Weighted clusters for the SU(3) Heisenberg model on the J₁–J₂ diamond lattice, J = (1, 0.5)

SU(3) spins, each with three colours, sit on the infinite J₁–J₂ diamond lattice. Its 3D cell has two sites (A1, A2), and A2(1,0,0) is A2 shifted by (1,0,0) cells. Each cell's 16 bonds form two symmetry classes:
class 1, J₁ = 1: A1–A2, A1–A2(1,0,0), A1–A2(0,1,0), A1–A2(0,0,−1) (first neighbours, making a connected net)
class 2, J₂ = 0.5: A1–A1(1,0,0), A1–A1(0,1,0), A1–A1(0,0,1), A1–A1(1,−1,0), A1–A1(1,0,1), A1–A1(0,1,1), A2–A2(1,0,0), A2–A2(0,1,0), A2–A2(0,0,1), A2–A2(1,−1,0), A2–A2(1,0,1), A2–A2(0,1,1) (second neighbours, making separate nets)
H = Σ J Pᵢⱼ counts each bond once. Pᵢⱼ swaps two sites' colours. Bound the ground-state energy per site, e.

Bounds are rounded outwards (lower ones down, upper ones up), and a tiny safety margin can shift even round values. Unless stated otherwise, gaps and percentages come from the printed numbers.

Let p₁, p₂ be the means of ⟨P⟩ over each class. Then e = 2p₁ + 3p₂. The contents of Young diagrams with at most three rows show 4p₁ + 12p₂ ≥ −2 on a 16-arm star and 7p₁ + 6p₂ ≥ −3 on a complete multipartite graph of 1 + 1 + 6 sites (A1, A2, A1(−1,0,0), A1(0,−1,0), A1(0,0,1), A2(1,0,0), A2(0,1,0), A2(0,0,−1)). Multiplying by 0.15 and 0.2 and summing gives e ≥ −0.9000.

Any state bounds e from above. These repeat a unit along the given cell vectors, perhaps with commuting or disjoint gates on top, so that interval arithmetic can evaluate them on the infinite lattice.
optimized unit | repeated by | e ≤
ten unentangled spins | (1,0,2) (1,−1,−1) (0,2,1) | 0.8334
two 10-site clusters | (2,−1,2) (1,2,1) (1,−1,−1) | 0.4334
two 10-site clusters joined by six 3-site and one 2-site gate | (2,−1,2) (1,2,1) (1,−1,−1) | 0.4155

For Anderson's cluster bound, spread one cell's total couplings, 4 for p₁ and 6 for p₂, over the matching terms in a cluster, to make an operator W. Averaged over its symmetry copies, ⟨W⟩ = 2e in the ground state, so e ≥ λ/2 for its lowest eigenvalue λ. The weights can be tuned, and other terms added with weights that cancel over equivalent places, since neither changes that average. These are five of 38 clusters tried with tuned weights, each the best trade-off of bound and simplicity in its size range, except II, picked as a weaker contrast:
I, A1 with four of its 16 neighbours: A1, A2, A2(1,0,0), A2(0,1,0), A2(0,0,−1)
II, a triangle with two of its 30 neighbours and one further site: A1, A2, A1(0,0,1), A1(1,0,1), A1(0,1,1), A2(1,1,1)
III, a class-2 tetrahedron with three of its 37 neighbours: A1, A1(1,0,0), A1(1,−1,0), A1(1,0,1), A2(1,0,0), A2(0,1,0), A2(0,0,−1)
IV, a triangle with six of its 30 neighbours: A1, A2, A1(0,0,1), A2(0,0,1), A2(0,0,−1), A2(1,0,0), A2(0,1,0), A2(1,0,1), A2(0,1,1)
V, a triangle with eight of its 30 neighbours: A1, A2, A1(0,0,1), A1(−1,0,0), A1(0,−1,0), A2(0,0,1), A2(0,0,−1), A2(1,0,0), A2(0,1,0), A2(1,0,1), A2(0,1,1)

The table has certified lower bounds on e, with the number of free weights in brackets. The gap is from a row's best bound to the best trial state's energy, relative to 1.2512, that state's depth below the infinite-temperature energy 5/3.
cluster | sites | bonds by class | equal weights | tuned weights | added pair terms | added three-site terms | gap | seconds
I | 5 | 4+6 | −1.0001 | none free | none free | none free | 113% | <0.1
II | 6 | 4+6 | −2.4143 | −1.7746 (1) | none free | none free | 175% | 0.1
III | 7 | 6+9 | −1.3334 | −0.9706 (8) | −0.9706 (9) | −0.8517 (24) | 101% | 0.3
IV | 9 | 8+15 | −1.1257 | −0.7036 (7) | none free | −0.6566 (18) | 86% | 1
V | 11 | 10+20 | −0.9358 | −0.4402 (10) | −0.4396 (13) | not run | 68% | 12
On V, tuned weights close 37% of the gap from −0.9358 and added pair terms 0.044%. The 5 sites of I beat the 6 of II by 0.7745.

Number the sites of V from 1 to 11. Each row's terms share its weight evenly.
for | terms | equal weight | mean in a ground state of that W | tuned weight
p₁ | 1–2, 2–3 | 0.8 | 0.618 | 1.4663
p₁ | 1–7, 3–6 | 0.8 | −0.901 | 0.4443
p₁ | 1–8, 1–9, 3–10, 3–11 | 1.6 | −0.396 | 0.9326
p₁ | 2–4, 2–5 | 0.8 | −0.601 | 1.1568
p₂ | 1–3 | 0.3 | 0.105 | 0.2514
p₂ | 1–4, 1–5, 3–4, 3–5 | 1.2 | 0.095 | 0.8891
p₂ | 2–6, 2–7 | 0.6 | 0.192 | 1.1169
p₂ | 2–8, 2–9, 2–10, 2–11 | 1.2 | −0.094 | 2.2723
p₂ | 4–5 | 0.3 | −1.000 | 0.165
p₂ | 6–10, 6–11, 7–8, 7–9 | 1.2 | −0.337 | 0.7648
p₂ | 8–9, 10–11 | 0.6 | 0.607 | 0.3995
p₂ | 8–10, 9–11 | 0.6 | −0.562 | 0.141
Equal weights let p₂ be −1.000 on 4–5 but 0.607 on the equivalent 8–9. Tuning gives these two terms the weights 0.17 and 0.20, and both means become −0.112 in a mixture of the tuned W's lowest states. For the Young diagrams [4,4,3], [5,5,1], [5,4,2], [6,3,2], [5,3,3], W's lowest levels are −0.8805, −0.8804, −0.8803, −0.8580, −0.8178, and no other sector goes below the least of them. With these rounded weights, interval Cholesky factorization proves W ≥ −0.8805, so e ≥ −0.4403. The table's −0.4402 comes from a separate certificate, with the weights tuned to seven decimals.

That optimum still tells apart operators that the lattice makes equivalent. Added terms equalize the sets (a) and (b) in turn.
set | added terms | mean just before its turn | weight
(a) | P on 1–10, 1–11, 3–8, 3–9 | 0.483 | 0.0544
(a) | P on 4–6, 4–7, 5–6, 5–7 | 0.472 | −0.0103
(a) | P on 4–9, 4–11, 5–8, 5–10 | 0.436 | −0.0441
(b) | P on 1–6, 3–7 | 0.445 | 0.0315
(b) | P on 4–8, 4–10, 5–9, 5–11 | 0.405 | −0.0315
The twelve earlier weights are now 1.4829, 0.4392, 0.9262, 1.1517, 0.2559, 0.8739, 1.1262, 2.2913, 0.1575, 0.756, 0.3972, 0.142. With this rounding, W ≥ −0.8794, so e ≥ −0.4397, a gain of 0.0006. With unrounded weights, the two steps bring 43% and 57% of the gain. The table's −0.4396 comes from a separate certificate, with the weights tuned to seven decimals.

The best lower bound is the table's entry for V with added pair terms, whose certificate isn't printed. So −0.4396 ≤ e ≤ 0.4155, which is 0.4179 to 1.2730 below the unentangled state's 0.8334.
uncertified mean | optimum of cluster V | best trial state | difference × coefficient in e
p₁ | −0.0492 | −0.1767 | −0.2550
p₂ | −0.1137 | 0.2563 | 1.1100
The last column adds up to 0.8550, which differs from cluster V's gap of 0.8551 owing to rounding.

Retuning cluster IV, without added terms, at other values of J₂ gives these bounds, beside its uncertified means:
J₂ | e ≥ | p₁ | p₂
−0.1 | −1.1707 | −0.47 | 0.38
0.1 | −0.8923 | −0.49 | 0.13
0.3 | −0.7427 | −0.48 | 0.12
0.7 | −0.8251 | −0.12 | −0.14
0.9 | −1.0267 | 0.01 | −0.19
1.3 | −1.5319 | 0.10 | −0.22
Used as a trial state at another J₂, the original ground state has energy e + (6p₂)(J₂ − 0.5), which can't be below that row's bound. Since e ≤ 0.4155, J₂ = 1.3 gives p₂ ≥ (−1.5319 − 0.4155)/4.8 ≥ −0.406 and J₂ = −0.1 gives p₂ ≤ (−1.1707 − 0.4155)/(−3.6) ≤ 0.441.